Raising a 2-RDM bound without knowing the answer: 12 electrons in 9 orbitals of cyanic acid with its O–C bond stretched to 2.05 Å

Cyanic acid (CHNO, SMILES OC#N), with its O–C bond stretched from 1.28 to 2.05 Å. It lies in the xy plane. Bond lengths in Å: C–N 1.14. We keep 12 electrons in 9 localized RHF/cc-pVDZ orbitals, and freeze the other 10. Filled in the mean field: 1 = σ(O–C), 2 = sp(O), 3 = pz(O), 4 = sp(N), 5 = π(C–N), 6 = πz(C–N). Empty: 7 = π*(C–N), 8 = πz*(C–N), 9 = σ*(O–C).

H = Σ h_pq E_pq + ½ Σ (pq|rs)(E_pq E_rs − δ_qr E_ps), where E_pq = a_p†a_q + b_p†b_q, and a and b annihilate up and down electrons. Our bounds are for this finite model, defined by these rounded integrals, with h_pq = h_qp, (pq|rs) = (qp|rs) = (rs|pq) and all others zero. Repulsion integrals under 15 were replaced by their mean field. All energies are in millihartree.
h11 = −4721, h22 = −5277, h33 = −4776, h44 = −4311, h55 = −4356, h66 = −4357, h77 = −4073, h88 = −4074, h99 = −4720, h12 = −161, h14 = −12, h15 = 1, h19 = −228, h24 = −7, h25 = −15, h27 = 63, h29 = −166, h36 = −17, h38 = 103, h45 = 1, h49 = −63, h57 = 81, h68 = 80
(11|11) = 542, (11|22) = 484, (11|33) = 476, (11|44) = 219, (11|55) = 318, (11|66) = 317, (11|77) = 356, (11|88) = 357, (11|99) = 546, (22|22) = 904, (22|33) = 742, (22|44) = 153, (22|55) = 196, (22|66) = 195, (22|77) = 213, (22|88) = 213, (22|99) = 567, (33|33) = 788, (33|44) = 153, (33|55) = 195, (33|66) = 195, (33|77) = 211, (33|88) = 214, (33|99) = 548, (44|44) = 759, (44|55) = 484, (44|66) = 485, (44|77) = 500, (44|88) = 498, (44|99) = 226, (55|55) = 539, (55|66) = 495, (55|77) = 532, (55|88) = 493, (55|99) = 317, (66|66) = 540, (66|77) = 494, (66|88) = 532, (66|99) = 317, (77|77) = 558, (77|88) = 514, (77|99) = 353, (88|88) = 557, (88|99) = 354, (99|99) = 592
(12|12) = 44, (13|13) = 20, (17|17) = 28, (18|18) = 28, (19|19) = 201, (23|23) = 116, (29|29) = 69, (39|39) = 25, (45|45) = 40, (46|46) = 41, (47|47) = 59, (48|48) = 59, (56|56) = 22, (57|57) = 153, (58|58) = 15, (67|67) = 15, (68|68) = 153, (78|78) = 22, (79|79) = 23, (89|89) = 24
(11|12) = 33, (11|29) = 41, (11|49) = 32, (11|57) = 88, (11|68) = 88, (22|14) = 28, (22|19) = 212, (22|27) = −27, (22|38) = −33, (22|49) = 45, (22|57) = 40, (22|68) = 39, (33|14) = 27, (33|19) = 200, (33|27) = −18, (33|38) = −36, (33|49) = 43, (33|57) = 39, (33|68) = 40, (44|19) = −55, (44|49) = −67, (44|57) = −169, (44|68) = −169, (55|14) = −16, (55|19) = −104, (55|29) = 21, (55|49) = −22, (55|57) = −37, (55|68) = −33, (66|14) = −16, (66|19) = −103, (66|29) = 21, (66|49) = −22, (66|57) = −34, (66|68) = −38, (77|14) = −18, (77|19) = −121, (77|29) = 25, (77|49) = −21, (77|57) = −22, (77|68) = −20, (88|14) = −18, (88|19) = −120, (88|29) = 25, (88|49) = −21, (88|57) = −19, (88|68) = −20, (99|12) = 22, (99|19) = 48, (99|29) = 31, (99|49) = 36, (99|57) = 82, (99|68) = 82
(12|29) = 54, (13|39) = 20, (14|19) = 22, (15|17) = 18, (15|79) = −17, (16|18) = 18, (16|89) = −17, (17|59) = −16, (17|79) = −25, (18|69) = −16, (18|89) = −25, (19|38) = −19, (19|49) = 15, (19|57) = −41, (19|68) = −41, (45|47) = −45, (46|48) = −45, (49|57) = 28, (49|68) = 28, (56|78) = 19, (57|68) = 123, (58|67) = 15

We want a good lower bound on the energy E of the lowest singlet, and will compare with a trial state only at the end. The variational 2-RDM (two-electron reduced density matrix) lower bound, or bootstrap, is a semidefinite program. Its unknowns are the one- and two-body moments (expectation values), and it minimizes ⟨H⟩ under conditions that the true state meets. The moments that it finds, the minimizer, need not be those of any state. They can be taken real, and averaged over spin rotations and the changes of orbitals' signs that leave H unchanged. We start with the sum rules ⟨N⟩ = 12, ⟨E_pq N⟩ = 12⟨E_pq⟩ and ⟨S²⟩ = 0, and with ⟨O†O⟩ ≥ 0 for every O that removes two electrons (the P condition), adds two (Q) or moves one (G). At each step we try further conditions, going on to larger ones, up to a limit, if none gains much. We shortlist them by their results, and from that list keep the cheapest that gains at least half as much as the best.

For orbital 1, say, n1 = E11, m1 = 2 − n1, S1 is its spin, and z1, s1 and d1 project on zero, single and double occupation. Numbers are computed in floating point unless they are called proved. Proved bounds are rounded outwards. Unproved energies and gains can be off by 1 in their last digit, as we round them so that they add up. Working uses the printed numbers, an expectation value given without working uses the unrounded moments, and a 0 may be a small number rounded.

Step 1. P, Q and G give −31841.588. We show a few of the moments, rounded, in units of 10⁻⁴.
moment | meaning | minimizer
n9 | electrons in σ*(O–C) | 2293
m1 | holes in σ(O–C) | 1835
m5 | holes in π(C–N) | 899
m1n9 | holes in σ(O–C) times electrons in σ*(O–C) | 3624
m5n7 | holes in π(C–N) times electrons in π*(C–N) | 1459
m6n8 | holes in πz(C–N) times electrons in πz*(C–N) | 1423
S5·S7 | spin correlation of π(C–N) and π*(C–N) | −150
S6·S8 | spin correlation of πz(C–N) and πz*(C–N) | −148
S6·S9 | spin correlation of πz(C–N) and σ*(O–C) | −126
E91² | a pair from σ(O–C) to σ*(O–C) | −5224
E75E86 | electrons from π(C–N) to π*(C–N) and from πz(C–N) to πz*(C–N) | −3153
E75² | a pair from π(C–N) to π*(C–N) | −2908

Erdahl's T1 condition is ⟨O†O + OO†⟩ ≥ 0 for any sum O of products of three annihilators. The three-body terms cancel. The negative eigenvalues of the whole T1 matrix, over spin orbitals, add up to −4867 in those units, with most weight on products of the orbitals 179 (9%), 157 (8%), 189 (7%) and 168 (6%).

To find the numbered tests, we scan thousands of simple inequalities at the minimizer, and pick a few that it breaks, favouring short ones with a large estimated gain.

(1) An odd number of electrons in σ(O–C), π(C–N) and σ*(O–C) leaves a net spin. With Y = m1 − m5 − n9 + 1 and T = S1 + S5 + 2 S7 + S9, Y + 2Tz is odd, so its square is at least 1, and averaging over rotations gives 3Y² + 4T² ≥ 3.
⟨Y²⟩ = ⟨1 + 3 m1 − m5 − n9 + 2 z1 + 2 z5 + 2 d9 − 2 m1m5 − 2 m1n9 + 2 m5n9⟩ = 10000 + 3(1835) − 899 − 2293 + 2(847) + 2(255) + 2(889) − 2(459) − 2(3624) + 2(416) = 8961
⟨T²⟩ = ⟨¾ s1 + ¾ s5 + 3 s7 + ¾ s9 + 2 S1·S5 + 4 S1·S7 + 2 S1·S9 + 4 S5·S7 + 2 S5·S9 + 4 S7·S9⟩ = ¾(141) + ¾(389) + 3(151) + ¾(515) + 2(−52) + 4(32) + 2(−27) + 4(−150) + 2(−82) + 4(−55) ≈ 223
⟨3Y² + 4T² − 3⟩ = 3(8961) + 4(223) − 30000 = −2225, which is impossible.

(2) W = S5·S7 − 2 S6·S7 vanishes unless π*(C–N) has an unpaired electron. If only orbital 5 has one too, W ≥ −¾, and if only 6 has, W ≥ −½. If both have, W is −¼ in the quartet and ¼ ± ½√7 in the doublets. So, rounding down, W ≥ −(9/8) s7.
⟨(9/8) s7 + S5·S7 − 2 S6·S7⟩ = (9/8)(151) + (−150) − 2(91) ≈ −162, which is impossible.

Three sets in braces give the orbitals for each of O's three factors. Doublet or quartet limits O to that spin. We can ask that a few orbitals have a positive reduced density matrix, with only the electron numbers and spins that the other orbitals can complete. Its higher moments are new unknowns, shared with any other condition on those orbitals. Three-positivity is ⟨O†O⟩ ≥ 0 for every O with terms of degree one and three, with the three-body moments as new unknowns.
A condition's cost is its number of Lagrange multipliers: one for an equation or inequality, and r(r + 1)/2 for each spin block with r rows, which makes 10044 for P, Q and G. Its least eigenvalue is that of its matrix at the current minimizer, in the moments' units, with a row for each distinct product of operators. Its gain is the rise in the bound when we add it and solve again. A density matrix has a row for each allowed state. Higher moments are chosen to make the least eigenvalue as large as possible, even where kept conditions share them.
To search for good orbitals for a type of condition, we estimate the gains of many choices, solve with up to three of the most promising, and list the best. Other candidates may just take the orbitals of a numbered test. In all we solve with 12 conditions, and list 8.
condition | cost | least eigenvalue | gain
(1) alone | 1 | – | 0.353
(2) alone | 1 | – | 0.213
density matrix of {5,6,7} | 105 | −6.7 | 0.431
density matrices of {1,5,9}, {5,7,8} and {6,7,8} | 315 | −8.1 | 2.300
density matrix of {1,5,7,9} | 902 | −4.3 | 3.847
three-positivity on {5,7,8} | 1094 | −61 | 1.254
T1 on {5,6,9}{1,5,6,9}{1,7,8,9} | 1312 | −144 | 5.049
doublet T1 on {5,6,9}{5,7,8,9}{1,5,6,8,9} | 1540 | −144 | 5.179
We keep the density matrix of {1,5,7,9}, and the bound rises to −31837.741.

Step 2. From here on we mostly pick moments that have changed a lot, or that a test below depends on.
moment | meaning | last minimizer | minimizer
n8 | electrons in πz*(C–N) | 895 | 898
m1n7 | holes in σ(O–C) times electrons in π*(C–N) | 638 | 268
m6n9 | holes in πz(C–N) times electrons in σ*(O–C) | 576 | 477
S3·S7 | spin correlation of pz(O) and π*(C–N) | 10 | −51
E56E87 | electrons from πz(C–N) to π(C–N) and from π*(C–N) to πz*(C–N) | −756 | −816

T2 is like T1, but for products of a creator followed by two annihilators. The negative eigenvalues of T1 add up to −2989, led by 168 (12%), 189 (9%), 158 (5%) and 199 (5%). Those of T2 add up to −19897, led by 9†68 (3%), 1†19 (3%), 6†19 (3%) and 8†68 (2%).

(3) The spin of π(C–N) can couple to πz*(C–N) only while that holds one electron, and S5·S8 is −¾ in a singlet and ¼ in a triplet. So S5·S8 ≤ ¼ s8.
⟨¼ s8 − S5·S8⟩ = ¼(237) − 82 = −22.75, which is impossible.

(4) An odd number of electrons in πz(C–N), πz*(C–N) and σ*(O–C) leaves a net spin. With Y = m6 − n8 + n9 − 1 and T = S6 + S8 + S9, Y + 2Tz is odd, so 3Y² + 4T² ≥ 3.
⟨Y²⟩ = ⟨1 − m6 + 3 n8 − n9 + 2 z6 + 2 d8 + 2 d9 − 2 m6n8 + 2 m6n9 − 2 n8n9⟩ = 10000 − 856 + 3(898) − 2218 + 2(230) + 2(330) + 2(891) − 2(1389) + 2(477) − 2(701) = 9296
⟨T²⟩ = ⟨¾ s6 + ¾ s8 + ¾ s9 + 2 S6·S8 + 2 S6·S9 + 2 S8·S9⟩ = ¾(396) + ¾(237) + ¾(436) + 2(−149) + 2(−106) + 2(−48) ≈ 196
⟨3Y² + 4T² − 3⟩ = 3(9296) + 4(196) − 30000 = −1328, which is impossible.

T2′ extends T2 by letting each of its two squares add its own single annihilators, on any of the same orbitals, to O. Braces limit O to some orbitals.
We solve with 19 conditions, and list 12.
condition | cost | least eigenvalue | gain
(4) alone | 1 | – | 0.243
(3) alone | 1 | – | 0.121
(3) for every choice of orbitals | 72 | – | 0.205
density matrix of {5,7,8} | 105 | −5.8 | 0.880
(4) for every choice of orbitals | 252 | – | 0.246
density matrix of {1,6,8,9} | 902 | −4.0 | 3.213
three-positivity on {6,7,8} | 1094 | −45 | 0.747
doublet T1 on {5,6,9}{5,7,8,9}{1,5,6,8,9} | 1540 | −134 | 2.481
T1 on {7,8,9}{1,5,6,8,9}{1,5,6,8,9} | 1843 | −137 | 2.758
T1 on {1,3,4,6,8,9} | 2695 | −145 | 3.132
T2′ on {1,6,8,9} | 2928 | −206 | 2.503
T2 on {1,6,8,9}†{1,6,8,9}{4,6,8,9} | 5098 | −172 | 2.662
We keep the density matrix of {1,6,8,9}, and the bound rises to −31834.528.

Step 3.
moment | meaning | last minimizer | minimizer
z4 | sp(N) empty | 98 | 97
m1n8 | holes in σ(O–C) times electrons in πz*(C–N) | 737 | 312
S1·S8 | spin correlation of σ(O–C) and πz*(C–N) | 53 | −3
S4·S9 | spin correlation of sp(N) and σ*(O–C) | −63 | −80
E86E57 | electrons from πz(C–N) to πz*(C–N) and from π*(C–N) to π(C–N) | 962 | 923

The negative eigenvalues of T1 add up to −1355, led by 577 (7%), 688 (6%), 478 (6%) and 168 (5%).

(5) The spin of σ*(O–C) can couple to sp(N) only while that holds one electron. So S4·S9 ≥ −¾ s4.
⟨¾ s4 + S4·S9⟩ = ¾(75) + (−80) = −23.75, which is impossible.

(6) The spin of sp(N) can't pair fully with σ(O–C) and σ*(O–C) at once. They have spin j ≤ 1, and its product with a spin ½ is at least −(j + 1)/2. So S4·(S1 + S9) ≥ −s4.
⟨s4 + S1·S4 + S4·S9⟩ = 75 + (−11) + (−80) = −16, which is impossible.

We solve with 10 conditions, and list 8.
condition | cost | least eigenvalue | gain
(5) alone | 1 | – | 0.136
density matrix of {4,9} | 15 | −7.1 | 0.262
density matrix of {1,4,9} | 105 | −4.9 | 1.176
(6) for every choice of orbitals | 252 | – | 0.046
density matrix of {1,4,7,9} | 902 | −1.4 | 1.325
T1 on {1,3,4,6,8,9} | 2695 | −43 | 0.569
three-positivity on {1,4,7,9} | 5732 | −51 | 1.135
doublet T1 on {1,4,7,8,9}{1,4,5,6,7,8}{4,5,6,7,8,9} | 6105 | −69 | 2.626
We keep the density matrix of {1,4,7,9}, and the bound rises to −31833.203.

Step 4.
moment | meaning | last minimizer | minimizer
n7 | electrons in π*(C–N) | 855 | 848
S3·S4 | spin correlation of pz(O) and sp(N) | −2 | −21
S4·S9 | spin correlation of sp(N) and σ*(O–C) | −80 | −34
S5·S7 | spin correlation of π(C–N) and π*(C–N) | −157 | −160
E91² | a pair from σ(O–C) to σ*(O–C) | −5131 | −5187

The negative eigenvalues of T1 add up to −1098, led by 688 (8%), 577 (8%), 689 (7%) and 668 (6%). Those of T2 add up to −9940, led by 7†68 (2%), 8†57 (2%), 5†48 (2%) and 6†47 (2%).

(7) This tests the amplitude for moving a pair from π*(C–N) to πz*(C–N) with the T2 operators u = E85a7, v = E75a8, w = E78a5 and x = E87a5, writing (u,v) for ⟨u†v + vu†⟩.
(u,u) = ⟨n7 − ½ m5n7 + ½ m5n8 − ½ n7n8 − 2 S5·S8⟩ = −2, which is already impossible
(v,v) = ⟨n8 + ½ m5n7 − ½ m5n8 − ½ n7n8 − 2 S5·S7⟩ = 1339
(w,w) = ⟨n8 + ½ m5n7 − ½ m5n8 − ½ n7n8 − 2 S7·S8⟩ = 1191
(x,x) = ⟨n7 − ½ m5n7 + ½ m5n8 − ½ n7n8 − 2 S7·S8⟩ = 341
(u,v) = ⟨−½ E87²⟩ = −128
(u,w) = ⟨−½ E87²⟩ = −128
(u,x) = ⟨−½ n7 + ¼ m5n7 − ¼ m5n8 + ¼ n7n8 − S5·S7 + S5·S8 + S7·S8⟩ = 75
(v,w) = ⟨−½ n8 − ¼ m5n7 + ¼ m5n8 + ¼ n7n8 + S5·S7 − S5·S8 + S7·S8⟩ = −841
(v,x) = ⟨−½ E87²⟩ = −128
(w,x) = ⟨E87²⟩ = 257
For O = 4u + v + w − x, (O,O) = 16(−2) + 1339 + 1191 + 341 + 8(−128) + 8(−128) − 8(75) + 2(−841) − 2(−128) − 2(257) = −1749, which is impossible.

We solve with 7 conditions, and list 5.
condition | cost | least eigenvalue | gain
(7) alone | 1 | – | 0.192
T2 on {7,8}†{5}{7,8} | 46 | −43 | 0.214
density matrix of {5,6,7,8} | 902 | −1.7 | 1.549
T1 on {1,4,5,6}{1,4,7,8}{5,6,7,8} | 2290 | −56 | 1.505
three-positivity on {5,6,7,8} | 5732 | −46 | 1.279
We keep the density matrix of {5,6,7,8}, and the bound rises to −31831.654.

Step 5.
moment | meaning | last minimizer | minimizer
n7n8 | electrons in π*(C–N) times electrons in πz*(C–N) | 520 | 392
S3·S7 | spin correlation of pz(O) and π*(C–N) | −18 | 0
S7·S8 | spin correlation of π*(C–N) and πz*(C–N) | −87 | −113
E91² | a pair from σ(O–C) to σ*(O–C) | −5187 | −5203
E94E86 | electrons from sp(N) to σ*(O–C) and from πz(C–N) to πz*(C–N) | −1075 | −1175

The negative eigenvalues of T1 add up to −739, led by 478 (22%), 577 (6%), 199 (5%) and 688 (5%).

The stability condition is ⟨[O†, [H, O]]⟩ ≥ 0 for every combination O of the E_pq, which keeps N and S and so can't lower the energy.
We solve with 6 conditions, and list 4.
condition | cost | least eigenvalue | gain
stability condition | 3321 | – | 0.000
three-positivity on {4,6,8,9} | 5732 | −10 | 0.229
T1 on {1,4,6,7,8}{1,5,6,7,8,9}{4,5,6,7,8,9} | 6735 | −39 | 1.117
doublet T1 on {1,2,4,7,8}{1,4,5,6,8,9}{1,5,6,7,8,9} | 11476 | −39 | 1.095
We keep T1 on {1,4,6,7,8}{1,5,6,7,8,9}{4,5,6,7,8,9}, and the bound rises to −31830.537.

Step 6.
moment | meaning | last minimizer | minimizer
m4 | holes in sp(N) | 251 | 190
S3·S4 | spin correlation of pz(O) and sp(N) | −40 | −15
S3·S5 | spin correlation of pz(O) and π(C–N) | 13 | −10
E75² | a pair from π(C–N) to π*(C–N) | −2706 | −2742
E86² | a pair from πz(C–N) to πz*(C–N) | −2684 | −2713

The negative eigenvalues of T1 add up to −351, led by 388 (11%), 199 (9%), 189 (8%) and 168 (6%). Those of T2 add up to −5353, led by 6†38 (3%), 1†19 (3%), 8†68 (2%) and 9†68 (2%).

We solve with 8 conditions, and list 6.
condition | cost | least eigenvalue | gain
density matrices of {1,2,3}, {1,2,8}, {1,2,9} and {3,6,8} | 420 | −0.63 | 0.051
doublet T1 on {5,6,8}{6,7,8,9}{1,3,4,6,7,8,9} | 4465 | −18 | 0.013
T1 on {1,5,6,7,8,9}{3,4,6,7,8,9}{1,3,4,5,7,8,9} | 15126 | −25 | 0.156
T2′ on {1,4,5,6,8,9} | 30201 | −38 | 0.482
all of T1 | 32490 | −37 | 0.290
T2 on {1,2,3,4,5,6,7,8,9}†{1,8,9}{1,3,4,6,8,9} | 35532 | −37 | 0.411
We keep T2′ on {1,4,5,6,8,9}, and the bound rises to −31830.055.

We stop here, as the conditions' gains have become small next to their total so far.

How much is still missing? The bound has risen by 11.533, while the sum of T2's negative eigenvalues, in units of 10⁻³, has gone from −2843 to −336. But that sum can't see what T2 itself misses, so a small one doesn't mean a small gap. To know, we need an upper bound.
A configuration lists the number of electrons in each orbital. The upper bound comes from a trial state, here the lowest singlet eigenvector, at −31823.147. Its main configurations, with their weights rounded down, are 222222000 83.3%, 022222002 7.3%, 222211110 1.9%, 222202200 1.5%, 222220020 1.4%, 122212101 0.74%. So the gap was 18.441 and is now 6.908, with 63% of it closed.

These six additions cost 40544. Leaving out each addition in turn would lose 1.289, 0.150, 0.150, 0.422, 0.477 and 0.482. For comparison, P, Q and G would leave 8.935 with all of T1 at a cost of 32490, or 1.381 with all of T2′ at a cost of 332028.

For the conditions that we kept, the Lagrange multipliers write H as a constant plus terms with nonnegative expectation values (a sum-of-squares certificate, too long to print). Rounding them and the trial state, checking in exact arithmetic and rounding the result outwards proves −31830.056 ≤ E ≤ −31823.147.
Evaluating the certificate in the trial state shows where the remaining gap is, rounded so as to add up: 0.191 in P, 0.745 in Q, 3.026 in G, 0.424 in the density matrix of {1,5,7,9}, 0.313 in the density matrix of {1,6,8,9}, 0.394 in the density matrix of {1,4,7,9}, 0.657 in the density matrix of {5,6,7,8}, 0.468 in T1 on {1,4,6,7,8}{1,5,6,7,8,9}{4,5,6,7,8,9} and 0.690 in T2′ on {1,4,5,6,8,9}.